Anisotropic Rabi model with a Stark term: lowest level of a sector

A doublet (σz = ±1, σ₊ = σ₋† = |↑⟩⟨↓|) couples to an untruncated oscillator a. In units of a's quantum,
H = a†a + 2.5σz − 0.5σz a†a + 1.5(aσ₊ + a†σ₋) + 0.6(a†σ₊ + aσ₋).
Enclose the lowest energy E among the states that H connects to |0,↑⟩ (no quanta).

Bounds are rounded outwards (lower ones down, upper ones up). Gaps, misses and percentage errors come from the printed numbers.

aσ₋ annihilates |0,↑⟩, and a†σ₋ and a†σ₊ alternately generate |0,↑⟩, |1,↓⟩, |2,↑⟩, |3,↓⟩, |4,↑⟩, …. In this chain d(n) = ⟨n|H|n⟩ and β(n) = ⟨n−1|H|n⟩², counting sites from 0.
|2j,↑⟩: d(2j) = 2j + 2.5 − 0.5(2j) = j + 2.5, β(2j) = 0.36(2j).
|2j+1,↓⟩: d(2j+1) = (2j+1) − 2.5 + 0.5(2j+1) = 3j − 1, β(2j+1) = 2.25(2j+1).
Thus d = 2.5, −1, 3.5, 2, 4.5, 5, 5.5, 8, … and β = 0, 2.25, 0.72, 6.75, 1.44, 11.25, 2.16, 15.75, ….

For any weight q > 0, a link can lower the energy by at most qψ(n)² + (β/q)ψ(n−1)², by a completed square. So H ≥ diag R, with R(n) = d(n) − q(n) − β(n+1)/q(n+1) and q(0) = 0. The weights q(2j) = 0.5(2j) and q(2j+1) = 0.5(2j+1) give
R(2j) = j + 2.5 − 0.5(2j) − 4.5 = −2,
R(2j+1) = 3j − 1 − 0.5(2j+1) − 0.72 = 2j − 2.22.
So R = −2, −2.22, −2, −0.22, −2, … and E ≥ R(1) = −2.22.

Now keep sites 0 to 6 exact. For the tail, q(2j) = 0.4(2j) and q(2j+1) = 0.9(2j+1) give
R(2j) = j + 2.5 − 0.4(2j) − 2.5 = 0.2j,
R(2j+1) = 3j − 1 − 0.9(2j+1) − 0.9 = 1.2j − 2.8.
Beyond site 6, R(n) ≥ R(7) = 0.8 ≥ x = −1.75, so there the pivots of H − x, eliminated inwards by p(n) = d(n) − x − β(n+1)/p(n+1), are at least q(n). From q(7) = 6.3, rounding down:
p(6): 7.25 − 15.75/6.3 → 4.75
p(5): 6.75 − 2.16/4.75 → 6.295
p(4): 6.25 − 11.25/6.295 → 4.462
p(3): 3.75 − 1.44/4.462 → 3.427
p(2): 5.25 − 6.75/3.427 → 3.28
p(1): 0.75 − 0.72/3.28 → 0.53
p(0): 4.25 − 2.25/0.53 → 0.004
All are positive, so E ≥ −1.75. The state ψ = (35, −100, 26, −20, 5, −3, 1) has Σψ² = 12336 and Σdψ² = 3062.5 − 10000 + 2366 + 800 + 112.5 + 45 + 5.5 = −3608.5, and the links subtract 2(3500√2.25 + 2600√0.72 + 520√6.75 + 100√1.44 + 15√11.25 + 3√2.16) ≥ 17963, so ⟨H⟩ ≤ (−3608.5 − 17963)/12336 ≤ −1.748.

The coupling lowers the level by S = d(1) − E ≈ 0.749. Each row is a separate certificate, whose pivots keep more digits than the worked ones.
last site kept | lower (pivots) | upper (chain cut there) | gap/S | time
1 | −2.37 | −1.55 | 1.1 | 3 ms
2 | −1.79 | −1.67 | 0.16 | 3 ms
4 | −1.7511 | −1.7463 | 0.0064 | 5 ms
5 | −1.74942 | −1.74883 | 7.9e-4 | 4 ms
7 | −1.7490604 | −1.7490532 | 9.6e-6 | 4 ms
9 | −1.749056478 | −1.749056414 | 8.5e-8 | 5 ms

The bound −2.22 misses by 63% of S, of which 21% is ⟨R⟩ − R(1) and 79% the dropped squares. Uncertified, ⟨a†a⟩ ≈ 1.03 and ⟨σz⟩ ≈ −0.685.

Second-order perturbation theory about site 1 gives −1 − 2.25/3.5 − 0.72/4.5 ≈ −1.803, which is too low by 7.2% of S. Without the even links (rotating-wave approximation) the lowest level is in the pair |0,↑⟩, |1,↓⟩, at 0.75 − √(1.75² + 2.25) ≈ −1.5549, which is too high by 26% of S.

With the couplings scaled by λ, new round weights, and the miss and S taken from each row's upper bound:
λ | bound from the least R | E | its miss/S
0.25 | −1.1075 | [−1.0499, −1.0498] | 116%
0.5 | −1.330 | [−1.196, −1.195] | 69%
1.5 | −3.520 | [−2.715, −2.714] | 47%
2 | −5.080 | [−4.421, −4.420] | 19%
3 | −11.000 | [−10.112, −10.111] | 9.8%